Temple and Lehmann bounds for a Coulomb, logarithmic and linear potential for charmonium in the d wave

In the continuum in three dimensions, H = −0.625∇² + V(r), in GeV and GeV⁻¹, for two quarks of mass 1.6, with V(r) = −0.25/r + 0.4 ln r + 0.1r. Bound the lowest level E with ℓ = 2, using N-term polynomials in r times r³ e^(−0.8r) or in r² times r³ e^(−0.1r²) as reduced radial functions. Errors are relative to the kinetic energy.

Bounds are rounded outwards (lower ones down, upper ones up), and Temple's parameter ρ is rounded down. Errors and the gap come from the printed numbers.

Temple's bound, E ≥ ⟨H⟩ − σ²/(ρ − ⟨H⟩) with σ² = ⟨H²⟩ − ⟨H⟩², follows from (H − E)(H − ρ) ≥ 0. It needs a ρ above ⟨H⟩ and no higher than the rest of this sector's spectrum. Interval arithmetic shows V + 3.75/r² ≥ 2.323 + 0.04088638125/sinh²(0.13r) − 1.755065 sech²(0.13r). That Pöschl–Teller potential, a constant plus 0.625[α²s(s − 1)/sinh²(αr) − α²b(b + 1) sech²(αr)] with α = 0.13, s = 2.53 and b = 12.4, adds 0.625[−α²(b − s − 2n)²] to that constant for n nodes. It therefore has its second level at 2.323 + 0.625[−(0.13·7.87)²] ≈ 1.6688, so take ρ = 1.66. For reference, node counting gives 1.31054227 < E < 1.31054228, with a kinetic energy near 0.436. The tables give the N-term Ritz upper bound, that state's variance and Temple bound, and Lehmann's lower bound. Brackets give errors from the middle of the node count's interval.

For u = r³ e^(−0.8r), Hu/u = 2.75/r − 0.4 + 0.1r + 0.4 ln r. ⟨1/r⟩ = 4/15 ≈ 0.26666667, ⟨r⟩ = 35/8 = 4.375 and ⟨ln r⟩ ≈ 1.4027807, so ⟨H⟩ ≈ 1.3319456. The square is 7.5625/r² − 2.2/r + 0.71 − 0.08r + 0.01r² + 0.16 ln²(r) + 2.2 ln(r)/r − 0.32 ln r + 0.08r ln r, so ⟨H²⟩ ≈ 0.6453333 − 0.5866667 + 0.7100000 − 0.3500000 + 0.2187500 + 0.3394142 + 0.7251869 − 0.4488898 + 0.5409732 ≈ 1.794101 and σ² ≈ 0.020022. Temple subtracts 0.020022/0.32805 ≈ 0.06103.
With u normalized and ru added, the matrices of 1, H and H² are S ≈ [[1, 4.375], [4.375, 21.875]], H ≈ [[1.33195, 5.89237], [5.89237, 30.829]] and G ≈ [[1.7941, 7.99722], [7.99722, 44.2119]]. From the unrounded entries, Ritz's equation is λ² − 3.074606λ + 2.319578 ≈ 0. Lehmann's bound, the best Temple bound in the span, is the root below ρ of det(G − ρH − λ(H − ρS)), here λ² − 4.05736λ + 3.56469 ≈ 0.
N | Ritz | its σ² | its Temple bound | Lehmann
1 | 1.332 (4.9%) | 0.02002 | 1.270 (9.3%) | 1.270 (9.3%)
2 | 1.3283 (4.1%) | 0.0251 | 1.252 (13%) | 1.286 (5.6%)
3 | 1.3154 (1.1%) | 0.00529 | 1.300 (2.4%) | 1.3081 (0.56%)
4 | 1.31090 (0.082%) | 0.000928 | 1.3082 (0.54%) | 1.3093 (0.28%)
6 | 1.31065 (0.025%) | 0.000269 | 1.30987 (0.15%) | 1.31028 (0.060%)
8 | 1.3105460 (0.00085%) | 0.0000258 | 1.310472 (0.016%) | 1.310509 (0.0076%)
At N = 8 (0.2 s), the Ritz state's innermost 1% of probability carries 79% of σ², and its outermost 1% carries 5%. The node count's ρ = 1.681 would take Lehmann's bound to 1.310527 (0.0035%).

For u = r³ e^(−0.1r²), Hu/u = −0.25/r + 0.875 + 0.1r − 0.025r² + 0.4 ln r. ⟨1/r⟩ = 16√5/(75√π) ≈ 0.26913414, ⟨r⟩ = 3.2√5/√π ≈ 4.0370120, ⟨r²⟩ = 35/2 = 17.5 and ⟨ln r⟩ ≈ 1.3562973, so ⟨H⟩ ≈ 1.3164366. The square is 0.0625/r² − 0.4375/r + 0.715625 + 0.1875r − 0.03375r² − 0.005r³ + 0.000625r⁴ + 0.16 ln²(r) − 0.2 ln(r)/r + 0.7 ln r + 0.08r ln r − 0.02r² ln r, so ⟨H²⟩ ≈ 0.005000 − 0.117746 + 0.715625 + 0.756940 − 0.590625 − 0.403701 + 0.246094 + 0.307541 − 0.068151 + 0.949408 + 0.462731 − 0.524704 ≈ 1.738412 and σ² ≈ 0.005407. Temple subtracts 0.005407/0.3436 ≈ 0.01574.
Adding r²u gives S ≈ [[1, 17.5], [17.5, 393.75]], H ≈ [[1.31644, 23.0276], [23.0276, 552.86]] and G ≈ [[1.73841, 30.3955], [30.3955, 790.199]]. From the unrounded entries, Ritz's equation is λ² − 3.031329λ + 2.257546 ≈ 0. Lehmann's is λ² − 3.311083λ + 2.614910 ≈ 0.
N | Ritz | its σ² | its Temple bound | Lehmann
1 | 1.31644 (1.4%) | 0.00541 | 1.3006 (2.3%) | 1.3006 (2.3%)
2 | 1.31644 (1.4%) | 0.00541 | 1.3006 (2.3%) | 1.3007 (2.3%)
3 | 1.31127 (0.17%) | 0.00138 | 1.3073 (0.74%) | 1.3082 (0.54%)
4 | 1.31106 (0.12%) | 0.00106 | 1.3080 (0.58%) | 1.3083 (0.51%)
6 | 1.31065 (0.025%) | 0.000358 | 1.30962 (0.21%) | 1.30971 (0.19%)
8 | 1.310578 (0.0082%) | 0.0001602 | 1.31011 (0.099%) | 1.31014 (0.092%)
At N = 8 (0.8 s), the Ritz state's innermost 1% of probability carries 61% of σ², and its outermost 1% carries 6%.

With ρ = 1.66, the tables give at best 1.310509 ≤ E ≤ 1.3105460, a gap of 0.0085%.